Proving the ground-state spin of a seven-site cluster with 15 bonds as a hopping varies

The seven sites have one orbital each, and the 15 bonds are 1–2–…–7, 1–4, 1–6, 2–5, 2–7, 3–5, 3–6, 3–7, 4–7 and 5–7. The Hamiltonian is H = −t Σ hᵢⱼ + U Σ nᵢ↑nᵢ↓ + V Σ (nᵢ − 1)(nⱼ − 1), where hᵢⱼ = Σσ (c†ᵢσ cⱼσ + h.c.) hops along a bond. Here t = 1, U = 8 and V = 1.5 on the bonds, so energies are in units of t.

Let H(λ) be this Hamiltonian with the hopping on 1–2, 1–4 and 1–6 multiplied by λ. E(S) is the finite model's lowest energy with nine electrons and total spin S. Which spin is lowest at each point of 1.6 ≤ λ ≤ 2.4?

Lower bounds are rounded down, intervals where the spin is proved are rounded inwards, and those that contain a crossing outwards. Percentages come from the printed intervals.

Values on a grid prove nothing in between, but each E is a minimum of functions linear in λ, and so is concave. It therefore lies above the chord through any two lower bounds, between their points, and below the straight line ⟨H(λ)⟩ of any one trial state, whose slope is that state's hopping energy on the scaled bonds per unit λ. The lower bounds below come from verified Cholesky factorizations (the numbers of multiplets are 490 for S = 1/2 and 224 for S = 3/2; 0.4 s in all), and the lines from the lowest state at each point, rounded upwards.

λ | E(1/2) ≥ | line above E(1/2) | E(3/2) ≥ | line above E(3/2) | other spins ≥
1.6 | 9.3876 | 13.2325 − 2.403λ | 9.3353 | 13.0898 − 2.3464λ | 10.9424
2 | 8.3959 | 13.4991 − 2.5515λ | 8.3627 | 13.3871 − 2.5121λ | 10.3874
2.2 | 7.8789 | 13.638 − 2.6177λ | 7.8528 | 13.5403 − 2.5851λ | 10.0969
2.28 | 7.6464 | 14.7186 − 3.1017λ | 7.6449 | 13.6019 − 2.6126λ | 9.9787
2.4 | 7.2728 | 14.7719 − 3.1245λ | 7.3290 | 13.6946 − 2.6522λ | 9.7997

The lines above E(3/2) from λ = 1.6 and 2 meet at λ ≈ 1.7942, at a height of 8.8799. The nearest rival chord, under E(1/2), is at 8.9061 there and clears both ends too, so S = 3/2 on that whole interval. Between λ = 2.4 and 2.28, the chord under E(3/2) minus the line 14.7719 − 3.1245λ above E(1/2) goes from 0.0559 to −0.00314, which gives S = 1/2 from 2.4 down to 2.287. The points were chosen one at a time, each near the middle of a long stretch that was still open. Using every interval's chords and the lines from its two ends, they decide this much:

point added | proved | share of the range left open
1.6 and 2.4 | S = 3/2 on (1.6, 1.775); S = 1/2 on (2.31, 2.4) | 67%
2 | S = 3/2 on (1.6, 2.111); S = 1/2 on (2.297, 2.4) | 23%
2.2 | S = 3/2 on (1.6, 2.257); S = 1/2 on (2.29, 2.4) | 4.1%
2.28 | S = 3/2 on (1.6, 2.2824); S = 1/2 on (2.2839, 2.4) | 0.19%

The quartet and the doublet cross somewhere in 2.2824 ≤ λ ≤ 2.2839. At λ = 2.28 their lines' slopes are −2.6126 and −3.1017, so raising λ favours the doublet.